21 spin-polarized electrons on Haldane's sphere at 2l = 35 with Coulomb repulsion

N = 21 spin-polarized electrons share the 36 orbitals of one Landau level on a sphere, a finite shell with l = 35/2. That is one flux quantum below the value 2l = (5/3) N + 1 of Jain's ν = 3/5 state. With n_m the number of pairs of angular momentum 2l − m (m odd), and Haldane's pseudopotentials V_m as coefficients,
H = 0.4581 n₁ + 0.2905 n₃ + 0.2322 n₅ + 0.2007 n₇ + 0.1805 n₉ + 0.1664 n₁₁ + 0.1559 n₁₃ + 0.1479 n₁₅ + 0.1416 n₁₇ + 0.1366 n₁₉ + 0.1326 n₂₁ + 0.1294 n₂₃ + 0.1268 n₂₅ + 0.1248 n₂₇ + 0.1232 n₂₉ + 0.1222 n₃₁ + 0.1215 n₃₃ + 0.1212 n₃₅.
These are the rounded values for 1/r (in units of e²/εℓ) in the n = 0 Landau level, with r the chord in magnetic lengths ℓ and radius √(35/2). There is no neutralizing background. Bound the ground-state energy E.

Bounds are rounded outwards (lower ones down, upper ones up), and the certificate's constant down. Gaps come from the printed numbers.

The 18 numbers n_m ≥ 0 sum to 210. Spread evenly over the pair states they give 43.979, the mean energy of all 5.6×10⁹ states. The occupations 011111100000001111111111000000111110 of the L_z orbitals give E ≤ 42.705. An unrestricted determinant (0.6 s) gives E ≤ 42.502. Gaps to the best upper bound are given as shares of the 1.477 gained below that mean.

Minimizing ⟨H⟩ over mean n_m, under conditions that every state obeys, bounds E from below. The rank-k density multipole has the square G_k = 21 + 2 Σ R_k(m) n_m ≥ 0, where the 6j symbol in R_k(m) = 36(−1)^m{35/2 35/2 35−m; 35/2 35/2 k} makes it a polynomial in x = (35 − m)(36 − m)/647.5 − 1: R₁ = x, R₂ = (3885 x² + 6 x − 1295)/2584. The 15 holes form h_m = n_m − (1/6) w_m ≥ 0 pairs in a channel of w_m states, so n₁ ≥ 23/2, n₃ ≥ 65/6, n₅ ≥ 61/6 and so on.
With G₁ alone, the minimum 35.383 has n₉ ≈ 31.14 and n₁₁ ≈ 178.86, where R₁ ≈ 0.084, −0.073 and G₁ = 0. Dually, with rounded multipliers, every V_m ≥ 0.1729 + 0.0895 R₁, and Σ R_k n_m ≥ −10.5, so E ≥ 210·0.1729 − 10.5·0.0895 ≥ 35.369.
With G₁ and G₂ alone, the minimum 38.240 has n₅ ≈ 7.06, n₇ ≈ 151.00 and n₃₅ ≈ 51.94, where R₂ ≈ −0.214, −0.404, 1.000 and G₁ = G₂ = 0. Dually, again with rounded multipliers, every V_m ≥ 0.1906 + 0.1201 R₁ + 0.0507 R₂, so E ≥ 210·0.1906 − 10.5·0.1708 ≥ 38.232.
With G₁, …, G₃ alone, the minimum 40.194 has n₃ ≈ 22.29, n₅ ≈ 85.72, n₁₉ ≈ 72.51 and n₂₁ ≈ 29.47, where R₃ ≈ −0.317, −0.450, 0.385, 0.246 and G₁ = G₂ = G₃ = 0.
With G₁, …, G₄ alone, the minimum 40.875 has n₃ ≈ 55.03, n₅ ≈ 30.78, n₁₅ ≈ 96.57, n₁₇ ≈ 5.50 and n₃₅ ≈ 22.13, where R₄ ≈ −0.434, −0.194, −0.015, −0.240, 1.000 and G₁ = G₂ = G₃ = G₄ = 0.
Each row gives the bound, and the multipole that its minimum violates most, both from unrounded n_m.
conditions | E ≥ | gap | worst multipole | time
G_k, k ≤ 1 | 35.383 | 482% | G₂ = −186 | <1 ms
G_k, k ≤ 2 | 38.240 | 289% | G₃ = −193 | 1 ms
G_k, k ≤ 3 | 40.194 | 156% | G₄ = −114 | 2 ms
G_k, k ≤ 4 | 40.875 | 110% | G₅ = −104 | 3 ms
G_k, k ≤ 5 | 41.315 | 80% | G₆ = −60 | 4 ms
G_k, k ≤ 6 | 41.518 | 67% | G₁₅ = −52 | 5 ms
G_k, k ≤ 8 | 41.523 | 66% | G₁₅ = −39 | 7 ms
G_k, k ≤ 10 | 41.523 | 66% | G₁₅ = −37 | 9 ms
G_k, k ≤ 12 | 41.526 | 66% | G₁₅ = −44 | 10 ms
G_k, k ≤ 16 | 41.627 | 59% | G₁₇ = −28 | 20 ms
G_k, k ≤ 20 | 41.659 | 57% | G₂₈ = −3.7 | 40 ms
G_k, k ≤ 28 | 41.659 | 57% | G₃₃ = −2.8 | 0.1 s
G_k, k ≤ 35 | 41.659 | 57% | all ≥ 0 | 80 ms
all G_k, holes | 41.834 | 45% | all ≥ 0 | 0.2 s
Onsager's choice, subtracting the potential's own multipole expansion, gives 39.306 (gap 216%).

A rounded certificate for the full linear program subtracts
0.0753 G₁ + 0.04687 G₂ + 0.02455 G₃ + 0.00987 G₄ + 0.00245 G₅ + 0.00023 G₁₅ + 0.00033 G₁₆ + 0.00011 G₁₇ + 0.00002 G₁₉ + 0.06005 h₁ + 0.0006 h₇ + 0.00083 h₉ + 0.00026 h₁₉ + 0.00013 h₂₁ + 0.00027 h₃₁ + 0.00043 h₃₃ + 0.00053 h₃₅
from H, leaving the constant −2.647814 and pair energies ≥ 0.211814. So E ≥ 210·0.211814 − 2.647814 ≥ 41.833. The best trial state's excess of 0.669 over that sits, by unrounded values, in h₁ (44%), G₂ (16%), G₃ (16%), G₄ (9%), G₁ (9%) and G₅ (3%), with the other 3% in smaller terms. The unrounded certificate, which isn't printed, proves the stronger 41.834.

For cubic O, O†O + OO† has no three-body part, so it constrains the n_m too. Its positivity for O = a†a†a† (T1: 48 blocks up to 6×6, 0.1 s) gives 41.861 (gap 43%). Adding O = a†a†a (T2: 52 blocks up to 18×18, 0.3 s) gives 42.053 (gap 30%). In all, 42.053 ≤ E ≤ 42.502, with the lower bound from the run with T2, whose own certificate isn't printed.

The mean n_m for m ≤ 19 at each optimum, and the structure factor from all the unrounded n_m (uncertified):
m | x | spread evenly | linear program | + T1, T2 | best trial
1 | 0.84 | 23.00 | 11.50 | 12.93 | 16.35
3 | 0.63 | 21.67 | 29.27 | 30.93 | 25.10
5 | 0.44 | 20.33 | 32.33 | 21.43 | 23.17
7 | 0.25 | 19.00 | 9.50 | 15.05 | 17.16
9 | 0.08 | 17.67 | 8.83 | 15.99 | 15.64
11 | −0.07 | 16.33 | 17.72 | 18.17 | 16.90
13 | −0.22 | 15.00 | 21.38 | 17.87 | 17.17
15 | −0.35 | 13.67 | 23.68 | 15.12 | 15.31
17 | −0.47 | 12.33 | 9.18 | 11.84 | 12.48
19 | −0.58 | 11.00 | 5.50 | 9.62 | 10.16
G_k/21 for k = 1, …, 12, linear program: 0, 0, 0, 0, 0, 1.06, 2.65, 0.35, 0.17, 0.83, 0.53, 0.58.
+ T1, T2: 0.00, 0.03, 0.08, 0.17, 0.27, 0.73, 1.58, 1.00, 0.78, 0.59, 0.44, 0.33.
Best trial: 0.04, 0.11, 0.20, 0.30, 0.39, 0.77, 1.15, 0.60, 0.57, 0.55, 0.52, 0.47.

Adding ⟨H⟩ ≤ 42.502 and extremizing each quantity proves that every ground state has 12.81 ≤ ⟨n₁⟩ ≤ 18.74, 15.02 ≤ ⟨n₃⟩ ≤ 32.71, 2.27 ≤ ⟨G₇⟩ ≤ 42.76 and G₁ ≤ 5.15. As L(L + 1) = 323.75 G₁, its angular momentum is L ≤ 79/2, out of a possible 315/2.